Quantum bond vibrations in a C₁₆H₁₂⁻ skeleton with two five-membered rings and one seven-membered ring

In a Su–Schrieffer–Heeger model without Coulomb terms, 17 π electrons in all, each of spin ½, move on 16 carbon atoms, bonded along 1–2–3–4–5–6–7–8–9–10–11–12–13–14–15–16–7, 5–9, 8–12. The one-electron matrix h has −t on each of the 18 bonds, and each t is the coordinate of its own untruncated oscillator, with the potential (t − 1)²/κ and the quantum ω. In units of an unstrained bond's hopping, κ = 0.6 and ω = 0.1. Enclose the ground energy E, counted from the free oscillators' zero-point energy.

Bounds are rounded outwards (lower ones down, upper ones up), and both terms of a bond's energy are rounded so as to lower it. The tables' gaps come from the printed numbers.

At t = 1, det(x + h) = x¹⁶ − 18x¹⁴ + 128x¹² − 4x¹¹ − 462x¹⁰ + 36x⁹ + 899x⁸ − 114x⁷ − 921x⁶ + 150x⁵ + 452x⁴ − 74x³ − 91x² + 12x + 5. The occupied Hückel levels are −2.523, −1.881, −1.694, −1.574, −1.131, −0.908, −0.542, −0.423, 0.206, the last singly, which before rounding give −21.147. A Lewis structure that doubles 1–2, 3–4, 5–6, 7–16, 8–9, 10–11, 12–13, at t = 1.6, gives E ≤ −7·2.6 = −18.2.

At any geometry the electrons' energy is at least −tr|X| + μ, with X = h − μ, and tr|X| ≤ tr(A + XA⁻¹X)/2 for every matrix A > 0. That is quadratic in the t's, so H lies above a set of softened harmonic oscillators. For μ = 0 and a diagonal A, each atom adds −A/2. A bond gains −ct², with c the mean of 1/A on its two atoms, and its ground energy is −c/(1 − κc) + (ω/2)(√(1 − κc) − 1).
A = 2.1, as in McClelland's bound, gives E ≥ −16·1.05 − 18(0.6667 + 0.0078) = −28.941. Better, take A = 1.5 on the one atom with one bond, 2 on the ten atoms with two bonds and 2.4 on the five atoms with three bonds:
one bond of type 1–2: c = 7/12, 1 − κc = 13/20, energy −0.8975 − 0.0097
six bonds of type 2–2: c = 1/2, 1 − κc = 7/10, energy −0.7143 − 0.0082
seven bonds of type 2–3: c = 11/24, 1 − κc = 29/40, energy −0.6322 − 0.0075
four bonds of type 3–3: c = 5/12, 1 − κc = 3/4, energy −0.5556 − 0.0067
So E ≥ −(1·1.5 + 10·2 + 5·2.4)/2 − 1·0.9072 − 6·0.7225 − 7·0.6397 − 4·0.5623 = −28.7193.

From above, relaxing the bonds to t = 1 + κp, with p the bond order, moves the levels to −3.34, −2.55, −2.32, −2.17, −1.53, −1.24, −0.80, −0.65, 0.27, at an elastic cost of 3.910. From the unrounded levels, that determinant gives E ≤ −25.026, and mixing in states with one phonon and one electron–hole pair gives E ≤ −25.084 (30 ms). The tables give upper minus lower bound relative to the upper bound's gain over Hückel, here 3.937. The choice A = |X|, with μ at the Fermi level, makes the inequality exact at one geometry, but here μ lies on the half-filled level, so |X| is singular. The first two rows are worked above, and the last bound is a separate certificate with a full matrix A.
A | E ≥ | gap
a number | −28.941 | 98%
by number of bonds | −28.7193 | 92%
optimized (20 ms) | −25.432 | 8.8%

The optimized A leaves frequencies of 0.46 to 0.86 times ω. Against the determinant it loses 0.406, 31% of that in the potential's minimum and 69% in zero-point energy, while the phonon admixture gains 0.058. Uncertified:
bonds | relaxed t | mean t in the lower bound
1–2 | 1.53 | 1.53
2–3 | 1.27 | 1.26
3–4 | 1.47 | 1.46
4–5, 7–16 | 1.29 | 1.29
5–6 | 1.36 | 1.36
5–9, 7–8 | 1.26 | 1.26
6–7, 8–9 | 1.37 | 1.36
8–12 | 1.28 | 1.28
9–10 | 1.31 | 1.31
10–11 | 1.43 | 1.43
11–12 | 1.33 | 1.33
12–13 | 1.30 | 1.30
13–14 | 1.45 | 1.44
14–15 | 1.30 | 1.31
15–16 | 1.46 | 1.45

one change | range of relaxed t | E ≥, optimized A | E ≤ | gap
ω = 0.03 | as above | −25.217 | −25.044 | 4.4%
ω = 0.3 | as above | −25.931 | −25.180 | 19%
ω = 0.5 | as above | −26.371 | −25.259 | 27%
ω = 1 | as above | −27.366 | −25.413 | 46%
κ = 0.1 | 1.04 to 1.08 | −21.904 | −21.802 | 16%
κ = 0.2 | 1.09 to 1.17 | −22.618 | −22.457 | 12%
κ = 0.3 | 1.13 to 1.26 | −23.325 | −23.112 | 11%
κ = 1.2 | 1.44 to 2.11 | −29.655 | −29.057 | 7.6%
κ = 1.5 | 1.50 to 2.41 | −31.792 | −31.060 | 7.4%